A particle on a graph of seven sites and nine bonds with three leads

A particle hops with amplitude −1 along the bonds 1–2, 1–3, 2–4, 2–5, 3–6, 3–7, 4–5, 4–6, 5–7, and along semi-infinite chains: one at site 2, one at site 4 and one at site 6. The graph's sites have energies ε, and the chains' sites 0. Is the bottom of the spectrum, E₀, a bound state below the band edge −2?
  (a) ε = (0, 0, 0, 0, 0, 0, 0)
  (b) ε = (0, 1, 2, 1, 0, 2, 2)
  (c) ε = (0, 1, 2, 0, 3, 1, 3)
  (d) ε = (1, 0, 0, 0, 0, 1, 0)

Bounds are rounded outwards (lower ones down, upper ones up). Percentages come from the rounded numbers as printed.

(a) No hopping is positive, so for any positive ψ, H minus the ratios Hψ/ψ is a sum of squares. The least ratio is therefore a lower bound, even if ψ is not normalizable. Let ψ change by a factor x with each step out along a chain, where the ratio is then −x − 1/x. With x = 2/5 and ψ = (16, 28, 18, 29, 25, 19, 15), Hψ on the graph is
  −28 − 18 = −46, −16 − 29 − 25 − 56/5 = −406/5, −16 − 19 − 15 = −50, −28 − 25 − 19 − 58/5 = −418/5, −28 − 29 − 15 = −72, −18 − 29 − 38/5 = −273/5, −18 − 25 = −43
The least ratio is −29/10 there and −29/10 outside, so E₀ ≥ −29/10 = −2.9.

For an upper bound, take x = 2/5 and ψ = (4, 8, 5, 8, 7, 5, 4). A chain at site i has the amplitudes ψᵢx, ψᵢx², …, which add ψᵢ²x²/(1 − x²) to the squared norm and −2ψᵢ²x/(1 − x²) to the energy. Over the chains Σψᵢ² = 153, so ⟨H⟩ = [−2(32 + 20 + 64 + 56 + 25 + 20 + 56 + 40 + 28) − 153·(20/21)]/[259 + 153·(4/21)] = −5794/2017 ≤ −2.8725. As that is below −2, the particle binds.

Hence −2.9 ≤ E₀ ≤ −2.8725, a gap of 3.2% of the trial state's binding energy (2.8725 − 2 = 0.8725). Numerically (uncertified) E₀ ≈ −2.8768, so the lower bound has 84% of the slack.

(b) With x = 7/11 and ψ = (17, 28, 9, 26, 29, 10, 10), Hψ is
  −28 − 9 = −37, 28 − 17 − 26 − 29 − 196/11 = −680/11, 18 − 17 − 10 − 10 = −19, 26 − 28 − 29 − 10 − 182/11 = −633/11, −28 − 26 − 10 = −64, 20 − 9 − 26 − 70/11 = −235/11, 20 − 9 − 29 = −18
The least ratio is −633/286 there and −170/77 outside, so E₀ ≥ −633/286 ≥ −2.2133.

For an upper bound, take x = 2/3 and ψ = (4, 7, 2, 6, 7, 2, 2). Over the chains Σψᵢ² = 89, so ⟨H⟩ = [−2(28 + 8 + 42 + 49 + 4 + 4 + 42 + 12 + 14) + 49 + 8 + 36 + 8 + 8 − 89·(12/5)]/[162 + 89·(4/5)] = −2553/1166 ≤ −2.1895. As that is below −2, the particle binds.

Hence −2.2133 ≤ E₀ ≤ −2.1895, a gap of 13% of the trial state's binding energy (2.1895 − 2 = 0.1895). Numerically E₀ ≈ −2.1935, so the lower bound has 83% of the slack.

(c) With x = 7/11 and ψ = (13, 20, 8, 28, 10, 14, 4), Hψ is
  −20 − 8 = −28, 20 − 13 − 28 − 10 − 140/11 = −481/11, 16 − 13 − 14 − 4 = −15, −20 − 10 − 14 − 196/11 = −680/11, 30 − 20 − 28 − 4 = −22, 14 − 8 − 28 − 98/11 = −340/11, 12 − 8 − 10 = −6
The least ratio is −170/77 there and −170/77 outside, so E₀ ≥ −170/77 ≥ −2.2078.

For an upper bound, take x = 2/3 and ψ = (4, 6, 2, 8, 3, 4, 1). Over the chains Σψᵢ² = 116, so ⟨H⟩ = [−2(24 + 8 + 48 + 18 + 8 + 2 + 24 + 32 + 3) + 36 + 8 + 27 + 16 + 3 − 116·(12/5)]/[146 + 116·(4/5)] = −1306/597 ≤ −2.1876. As that is below −2, the particle binds.

Hence −2.2078 ≤ E₀ ≤ −2.1876, a gap of 11% of the trial state's binding energy (2.1876 − 2 = 0.1876). Numerically E₀ ≈ −2.1907, so the lower bound has 85% of the slack.

(d) With x = 3/7 and ψ = (11, 27, 14, 28, 25, 13, 14), Hψ is
  11 − 27 − 14 = −30, −11 − 28 − 25 − 81/7 = −529/7, −11 − 13 − 14 = −38, −27 − 25 − 13 − 12 = −77, −27 − 28 − 14 = −69, 13 − 14 − 28 − 39/7 = −242/7, −14 − 25 = −39
The least ratio is −529/189 there and −58/21 outside, so E₀ ≥ −529/189 ≥ −2.7990.

For an upper bound, take x = 3/7 and ψ = (3, 8, 4, 8, 7, 4, 4). Over the chains Σψᵢ² = 144, so ⟨H⟩ = [−2(24 + 12 + 64 + 56 + 16 + 16 + 56 + 32 + 28) + 9 + 16 − 144·(21/20)]/[234 + 144·(9/40)] = −3671/1332 ≤ −2.7560. As that is below −2, the particle binds.

Hence −2.7990 ≤ E₀ ≤ −2.7560, a gap of 5.7% of the trial state's binding energy (2.756 − 2 = 0.756). Numerically E₀ ≈ −2.7594, so the lower bound has 92% of the slack.